Bounds on the magnetization curve of the spin-1/2 Heisenberg antiferromagnet on the stacked triangular lattice, J = (1, 1)

Spins 1/2 sit on the infinite stacked triangular lattice (identical layers directly above each other). Its 3D cell has one site (A), and A(1,0,0) is A shifted by (1,0,0) cells. Each cell's four bonds form two symmetry classes:
class 1, J₁ = 1: A–A(1,0,0), A–A(0,1,0), A–A(1,−1,0) (in a layer, making sheets)
class 2, J₂ = 1: A–A(0,0,1) (between layers, making chains)
H = Σ J Sᵢ·Sⱼ − h Σ Sᶻᵢ counts each bond once, with ħ = 1. Bound the ground-state energy per site e at every h ≥ 0, and the field h* at which all spins become polarized.

Decimal bounds and ranges are rounded outwards (lower ends down, upper ends up). Gaps come from the rounded bounds.

Let c₁, c₂ be the mean of ⟨S·S⟩ over each class, and m that of ⟨Sᶻ⟩. Then e = 3c₁ + c₂ − hm. A piece with total spin T has Tᶻ ≤ T, so any rising line under its levels, plotted against T, is an operator inequality in Tᶻ. Averaged over the piece's symmetry copies, it holds for these means in any state. S₁, S₂, … are a piece's spins as listed, and a sum of spins shares its letter with its quantum number.

The bond A–A(1,0,0) has levels −3/4, 1/4 at T = 0, 1, so c₁ ≥ max[−3/4, 2m − 3/4].
The bond A–A(0,0,1) likewise gives c₂ ≥ max[−3/4, 2m − 3/4].
(a) On the triangle {A, A(1,0,0), A(0,1,0)}, T = S₁+S₂+S₃ gives S₁·S₂ + S₁·S₃ + S₂·S₃ = (1/2)T(T+1) − 9/8. Its lowest level for each T is −3/4, 3/4 at T = 1/2, 3/2, and Tᶻ averages to 3m. So
  3c₁ ≥ max[−3/4, (9/2)m − 3/2].
(b) On the 5-site piece {A, A(0,0,1), A(0,0,−1), A(1,0,0), A(0,1,0)}, K = S₄+S₅, L = S₂+S₃+K and T = S₁+L give 2S₁·L + S₄·S₅ = T(T+1) − L(L+1) + (1/2)K(K+1) − 3/2. Its lowest level for each T is −11/4, −11/4, 9/4 at T = 1/2, 3/2, 5/2, and Tᶻ averages to 5m. So
  5c₁ + 4c₂ ≥ max[−11/4, 25m − 41/4].

Minimizing e under these, with c₁ ≤ 1/4, c₂ ≤ 1/4 and |m| ≤ 1/2, gives a broken line:
h | optimal c₁, c₂ | optimal m | e ≥
0 to 21/8 | −1/4, −3/8 | 1/6 | −9/8 − (1/6)h
21/8 to 13/2 | −29/124, −49/124 | 11/62 | −34/31 − (11/62)h
above 13/2 | 1/4, 1/4 | 1/2 | 1 − (1/2)h
As e is concave in h, and its slope is at least −1/2, only the corners need proof, each by a positive combination of the inequalities:
  h = 0: e = (7/4)c₁ + (1/4)(5c₁ + 4c₂) ≥ −7/16 − 11/16 = −9/8
  h = 21/8: e = (7/8)(2c₁ − 3m) + (1/4)(5c₁ + 4c₂) ≥ −7/8 − 11/16 = −25/16
  h = 13/2: e = (c₂ − 2m) + (3/2)(2c₁ − 3m) ≥ −3/4 − 3/2 = −9/4

Trial states give upper bounds. In the cone state the spins have an azimuth advancing by 120°, 240° and 180° per cell along the axes, and one polar angle θ. So e ≤ −(5/8) sin²θ + cos²θ − (1/2)h cos θ, which is least at cos θ = (2/13)h, up to 1.
State 1 has all spins up: c₁ = 1/4, c₂ = 1/4 and m = 1/2, so e ≤ 1 − (1/2)h.

The pieces are added one at a time below. Gaps are relative to 0.625, the size of the trial energy at h = 0. The last column is what the inequalities allow once e is at most the trial energy, before that is rounded.
h | e ≥ from bonds | with (a) | with (b) | e ≤ | gap | m over its saturated value
0 | −3.000 | −1.500 | −1.125 | −0.625 (cone) | 80% | ≤ 0.50
1 | −3.000 | −1.500 | −1.292 | −0.663 (cone) | 101% | ≤ 0.58
2 | −3.000 | −1.500 | −1.459 | −0.778 (cone) | 109% | ≤ 0.66
3 | −3.000 | −1.667 | −1.630 | −0.971 (cone) | 105% | ≤ 0.74
4 | −3.000 | −1.834 | −1.807 | −1.240 (cone) | 91% | 0.05 to 0.81
5 | −3.000 | −2.000 | −1.984 | −1.586 (cone) | 64% | 0.18 to 0.89
6 | −3.000 | −2.167 | −2.162 | −2.009 (cone) | 24% | 0.29 to 0.97

Above h = 13/2 the lower bound equals the polarized state's energy, so h* ≤ 13/2 = 6.5. The cone is lower than that state up to h = 13/2. So h* = 13/2 exactly.